Order of two Bloch levels at X in a simple cubic lattice with space group Pm3̄

A particle in the infinite continuum has H = −∇² + V, with

V = 0.4 C₁ + 0.2 C₂
C₁ = cos x + cos y + cos z
C₂ = cos(2x + y) + cos(2x − y) + cyclic

Lengths are in units of a/2π and energies of (2πħ/a)²/2m, for a cube of side a. Reciprocal vectors G = (h, j, l) have integer entries, and |G|² = h² + j² + l².

At Bloch vector k = (1/2, 0, 0), sector A is even under (x, y, z) → (−x, y, z), (x, −y, −z) and (x, −y, z). Sector B is even under (x, y, −z), and odd under (−x, −y, −z) and (−x, y, z). Bound their lowest levels, E_A and E_B, and Δ = E_B − E_A. “+ cyclic” adds the two images, under x → y → z → x, of all the terms before it in its sum.

Bounds are rounded outwards (lower ones down, upper ones up), and each term in a sum's upper bound is rounded up. Percentages, and bounds on Δ for this V, come from the printed numbers.

Term by term, V ≥ v = −(0.4×3 + 0.2×6) = −2.4.

Sector A has symmetrized waves of kinetic energy 0.25, 1.25, 1.25, …, of which nine are needed.

function | kinetic energy t | mean square
f₁ = cos(x/2) | 0.25 | 1/2
f₂ = cos(x/2) cos y | 1.25 | 1/4
f₃ = cos(x/2) cos z | 1.25 | 1/4
f₄ = cos(3x/2) | 2.25 | 1/2
f₅ = cos(3x/2) cos y | 3.25 | 1/4
f₆ = cos(x/2) cos 2z | 4.25 | 1/4
f₇ = cos(x/2) cos 2y cos z | 5.25 | 1/8
f₈ = cos(3x/2) cos 2z | 6.25 | 1/4
f₉ = cos(5x/2) cos y | 7.25 | 1/4

C₁f₁ = (1/2) f₁ + f₂ + f₃ + (1/2) f₄
C₂f₁ = f₅ + f₆ + 2 f₇ + f₈ + f₉
Vf₁ = 0.2 f₁ + 0.4 f₂ + 0.4 f₃ + 0.2 f₄ + 0.2 f₅ + 0.2 f₆ + 0.4 f₇ + 0.2 f₈ + 0.2 f₉

So f₁ has energy θ = 0.25 + 0.2 = 0.45, and squared couplings (after normalization) w₂ = 0.4²/2 = 0.08, w₃ = 0.4²/2 = 0.08, w₄ = 0.2² = 0.04, w₅ = 0.2²/2 = 0.02, w₆ = 0.2²/2 = 0.02, w₇ = 0.4²/4 = 0.04, w₈ = 0.2²/2 = 0.02 and w₉ = 0.2²/2 = 0.02. Orthogonal to f₁, H ≥ t + v ≥ 1.25 − 2.4 = −1.15. By the Schur complement, any E below −1.15 with Σ w/(t + v − E) ≤ θ − E is a lower bound. At E = −1.25 the sum is 0.16/0.1 + 0.04/1.1 + 0.02/2.1 + 0.02/3.1 + 0.04/4.1 + 0.02/5.1 + 0.02/6.1 ≤ 1.600 + 0.037 + 0.010 + 0.007 + 0.010 + 0.004 + 0.004 = 1.672, and θ − E = 1.7, so E_A ≥ −1.25. Temple's inequality gives nothing from f₁, since −1.15, the bound on the sector's second level, doesn't exceed θ. V averages 0.2 in f₂, so f₁ + u f₂ has energy (0.45 + 0.4 u + 0.725 u²)/(1 + 0.5 u²), and u = −0.37 gives E_A ≤ 0.38.

Sector B starts at t = 0.25, 1.25, 1.25, …, of which nine are needed.

function | t | mean square
g₁ = sin(x/2) | 0.25 | 1/2
g₂ = sin(x/2) cos y | 1.25 | 1/4
g₃ = sin(x/2) cos z | 1.25 | 1/4
g₄ = sin(3x/2) | 2.25 | 1/2
g₅ = sin(3x/2) cos y | 3.25 | 1/4
g₆ = sin(x/2) cos 2z | 4.25 | 1/4
g₇ = sin(x/2) cos 2y cos z | 5.25 | 1/8
g₈ = sin(3x/2) cos 2z | 6.25 | 1/4
g₉ = sin(5x/2) cos y | 7.25 | 1/4

C₁g₁ = −(1/2) g₁ + g₂ + g₃ + (1/2) g₄
C₂g₁ = −g₅ − g₆ + 2 g₇ + g₈ + g₉
Vg₁ = −0.2 g₁ + 0.4 g₂ + 0.4 g₃ + 0.2 g₄ − 0.2 g₅ − 0.2 g₆ + 0.4 g₇ + 0.2 g₈ + 0.2 g₉

Here θ = 0.25 − 0.2 = 0.05, and w₂ = 0.4²/2 = 0.08, w₃ = 0.4²/2 = 0.08, w₄ = 0.2² = 0.04, w₅ = 0.2²/2 = 0.02, w₆ = 0.2²/2 = 0.02, w₇ = 0.4²/4 = 0.04, w₈ = 0.2²/2 = 0.02 and w₉ = 0.2²/2 = 0.02. E must stay below 1.25 − 2.4 = −1.15. At E = −1.28 the sum is 0.16/0.13 + 0.04/1.13 + 0.02/2.13 + 0.02/3.13 + 0.04/4.13 + 0.02/5.13 + 0.02/6.13 ≤ 1.231 + 0.036 + 0.010 + 0.007 + 0.010 + 0.004 + 0.004 = 1.302, and θ − E = 1.33, so E_B ≥ −1.28. Temple fails, as −1.15 ≤ θ. V averages −0.2 in g₂, so g₁ + u g₂ has energy (0.05 + 0.4 u + 0.525 u²)/(1 + 0.5 u²), and u = −0.37 gives E_B ≤ −0.02.

So far −1.66 ≤ Δ ≤ 1.23, which leaves the order open. Now let P project on a sector's n functions of least kinetic energy, listed above or not. Ritz's upper bound ignores the rest. Schur's lower bound keeps the couplings to them, but lowers V to −2.4 among them. Aronszajn's lowers W = V + 2.4 ≥ 0 to WP(PWP)⁻¹PW, and also bounds the second level, which Temple's inequality needs.

sector | n | Ritz (upper) | Schur | Aronszajn | Temple | (upper − best lower)/splitting | time
A | 1 | 0.45 | −1.25 | −1.19 | no bound | 361% | 5 ms
A | 3 | 0.32 | −0.33 | −0.24 | no bound | 123% | 5 ms
A | 7 | 0.287 | 0.250 | 0.251 | 0.179 | 7.9% | 5 ms
A | 19 | 0.2687 | 0.2673 | 0.2673 | 0.2602 | 0.31% | 6 ms
A | 45 | 0.267709 | 0.267693 | 0.267693 | 0.267493 | 0.0035% | 11 ms
A | 104 | 0.26769534 | 0.26769531 | 0.26769531 | 0.26769474 | 6.6×10⁻⁶% | 29 ms
B | 1 | 0.05 | −1.28 | −1.21 | no bound | 278% | 4 ms
B | 3 | −0.09 | −0.50 | −0.42 | no bound | 73% | 5 ms
B | 7 | −0.149 | −0.210 | −0.205 | −0.326 | 12% | 5 ms
B | 19 | −0.1841 | −0.1867 | −0.1866 | −0.2018 | 0.55% | 7 ms
B | 45 | −0.186143 | −0.186181 | −0.186180 | −0.186684 | 0.0082% | 12 ms
B | 104 | −0.18617681 | −0.18617687 | −0.18617687 | −0.18617822 | 1.3×10⁻⁵% | 31 ms

Hence −0.45387221 ≤ Δ ≤ −0.45387212, and B is lower. Among all the levels at this k (uncertified), E_A is band 2 and E_B is band 1.

First-order perturbation theory gives Δ = −0.4. Second order gives 0.45 − 0.16/1 − 0.04/2 − 0.02/3 − 0.02/4 − 0.04/5 − 0.02/6 − 0.02/7 ≈ 0.2441 for A, which is provably too low, by about 5.2% of |Δ|. For B it gives 0.05 − 0.16/1 − 0.04/2 − 0.02/3 − 0.02/4 − 0.04/5 − 0.02/6 − 0.02/7 ≈ −0.1559, which is provably too high, by about 6.7% of |Δ|.

With λV in place of V, second order predicts Δ ≈ −0.4 λ.

λ | predicted | certified Δ
−1 | 0.400 | [0.453, 0.454]
0.25 | −0.100 | [−0.101, −0.100]
0.5 | −0.200 | [−0.207, −0.206]
1 | −0.400 | [−0.454, −0.453]
2 | −0.800 | [−1.14, −1.13]
4 | −1.60 | [−2.77, −2.76]